An electron and a repulsive charge in a three-quarter ball: hypervirial bounds

In effective atomic units, H = −½∇² + 1/r acts in the 3D continuum region r < 5, 0 < φ < 3π/2, with ψ = 0 at r = 5 and ψ = 0 on the flat part of the boundary. The wave function is regular at r = 0. Use moments of the density to locate E, the lowest level with the angular factor (sin θ)^(2/3) sin(2φ/3), and its force on the wall at r = R = 5, meaning −∂E/∂R at fixed potential. Levels are counted within that sector.

Bounds, including intermediate ones, are rounded outwards (lower ones down, upper ones up), and the e at which the search starts is rounded down. Gaps come from the printed numbers.

With r = 5x and e = 50E, u = r × (radial function) obeys −u″ + Qu = eu, where Q = (10/9)/x² + 10/x. Let ∫u² dx = 1 and w = u′(1)². For g(0) = 0, the commutator with g∂ + ∂g gives ⟨Dg⟩ = g(1)w, where Dg = ½g‴ + 2(e − Q)g′ − Q′g. So
  g = x: w = 2e − 10⟨1/x⟩
  g = x²: w = 4e⟨x⟩ − (20/9)⟨1/x⟩ − 30
  g = x³: w = 6e⟨x²⟩ − 13/9 − 50⟨x⟩
  g = x⁴: w = 8e⟨x³⟩ + (16/3)⟨x⟩ − 70⟨x²⟩
  g = x⁵: w = 10e⟨x⁴⟩ + (190/9)⟨x²⟩ − 90⟨x³⟩
  g = x⁶: w = 12e⟨x⁵⟩ + (440/9)⟨x³⟩ − 110⟨x⁴⟩
  g = x⁷: w = 14e⟨x⁶⟩ + (275/3)⟨x⁴⟩ − 130⟨x⁵⟩
  g = x⁸: w = 16e⟨x⁷⟩ + (1372/9)⟨x⁵⟩ − 150⟨x⁶⟩
If Dg > 0 inside and g(1) ≤ 0, the two sides have opposite signs, so no level has that e. Dg is linear in e, so checking two energies excludes all between. The windows below are placed knowing the levels, from local-energy bounds.

Since 1/r ≥ 0.2, and the lowest level without it is at least 0.3288, E ≥ 0.5288. The search therefore starts at e = 26.

g = 12x − 85x² + 314x³ − 563x⁴ + 457x⁵ − 135x⁶ has g(1) = 0 and
  x·Dg = e(24x − 340x² + 1884x³ − 4504x⁴ + 4570x⁵ − 1620x⁶) + 620/9 + (18868/9)x − (56108/3)x² + (441520/9)x³ − 47730x⁴ + 14850x⁵.
At e = 26 that is 620/9 + (24484/9)x − (82628/3)x² + (882376/9)x³ − 164834x⁴ + 133670x⁵ − 42120x⁶, which stays above 0.51 on 0 < x < 1, coming closest near x = 0.38.
At e = 31 that is 620/9 + (25564/9)x − (87728/3)x² + (967156/9)x³ − 187354x⁴ + 156520x⁵ − 50220x⁶, which stays above 0.88 on 0 < x < 1, coming closest near x = 0.67.
This excludes 26 ≤ e ≤ 31.

g = 27x − 122x² + 139x³ + 1247x⁴ − 5378x⁵ + 8303x⁶ − 5643x⁷ + 1427x⁸ has g(1) = 0 and
  x·Dg = e(54x − 488x² + 834x³ + 9976x⁴ − 53780x⁵ + 99636x⁶ − 79002x⁷ + 22832x⁸) + 10/9 + (31133/9)x − (898/3)x² − (1807430/9)x³ + (8009500/9)x⁴ − 1430605x⁵ + (8560154/9)x⁶ − 214050x⁷.
At e = 31 that is 10/9 + (46199/9)x − (46282/3)x² − (1574744/9)x³ + (10792804/9)x⁴ − 3097785x⁵ + (36358598/9)x⁶ − 2663112x⁷ + 707792x⁸, which stays above 1.1 on 0 < x < 1, coming closest near x = 0.
At e = 33.5 that is 10/9 + (47414/9)x − (49942/3)x² − (1555979/9)x³ + (11017264/9)x⁴ − 3232235x⁵ + (38600408/9)x⁶ − 2860617x⁷ + 764872x⁸, which stays above 0.037 on 0 < x < 1, coming closest near x = 0.38.
This excludes 31 ≤ e ≤ 33.5.

g = 5x − 83x² + 623x³ − 2670x⁴ + 6125x⁵ − 7394x⁶ + 4443x⁷ − 1049x⁸ has g(1) = 0 and
  x·Dg = e(10x − 332x² + 3738x³ − 21360x⁴ + 61250x⁵ − 88728x⁶ + 62202x⁷ − 16784x⁸) + 1210/9 + (14311/9)x − 45390x² + (2845850/9)x³ − (8214610/9)x⁴ + 1220615x⁵ − (6637538/9)x⁶ + 157350x⁷.
At e = 41 that is 1210/9 + (18001/9)x − 59002x² + (4225172/9)x³ − (16096450/9)x⁴ + 3731865x⁵ − (39378170/9)x⁶ + 2707632x⁷ − 688144x⁸, which stays above 0.35 on 0 < x < 1, coming closest near x = 0.58.
At e = 56 that is 1210/9 + (19351/9)x − 63982x² + (4729802/9)x³ − (18980050/9)x⁴ + 4650615x⁵ − (51356450/9)x⁶ + 3640662x⁷ − 939904x⁸, which stays above 1 on 0 < x < 1, coming closest near x = 0.38.
This excludes 41 ≤ e ≤ 56.

Local-energy bounds show that the lowest level is the only one between e = 33.5 and 41, with the next Δ ≈ 41.8 higher. For each degree of g, linear programs extend chains of excluded windows inwards from those two values until the steps become small, each aimed part of the way to the known level and checked exactly. On what is left, any g with g(1) = 1 puts w between the extremes of Dg.
degree | new windows | e ≥ | e ≤ | gap/Δ | w ≥ | w ≤ | seconds
4 | 0 | 33.5 | 41.0 | 0.18 | 23 | 64 | 0.06
6 | 0 | 33.5 | 41.0 | 0.18 | 48 | 64 | 0.08
8 | 8 | 34.0 | 35.7 | 0.041 | 50.3 | 53.8 | 0.2
10 | 12 | 34.87 | 35.03 | 0.0038 | 52.23 | 52.48 | 0.4
12 | 15 | 34.918 | 34.941 | 5.5e-4 | 52.295 | 52.365 | 0.6
14 | 16 | 34.9329 | 34.9350 | 5.0e-5 | 52.337 | 52.353 | 0.8
The best of these give 0.698658 ≤ E ≤ 0.698700, and the force w/(2R³) = w/250 lies between 0.209348 and 0.209412.

The eigenfunction has e ≈ 34.935, ⟨1/x⟩ ≈ 1.7518, ⟨x⟩ ≈ 0.61718 and ⟨x²⟩ ≈ 0.40387 (uncertified), so the first relation reads w ≈ 69.870 − 17.518 ≈ 52.4.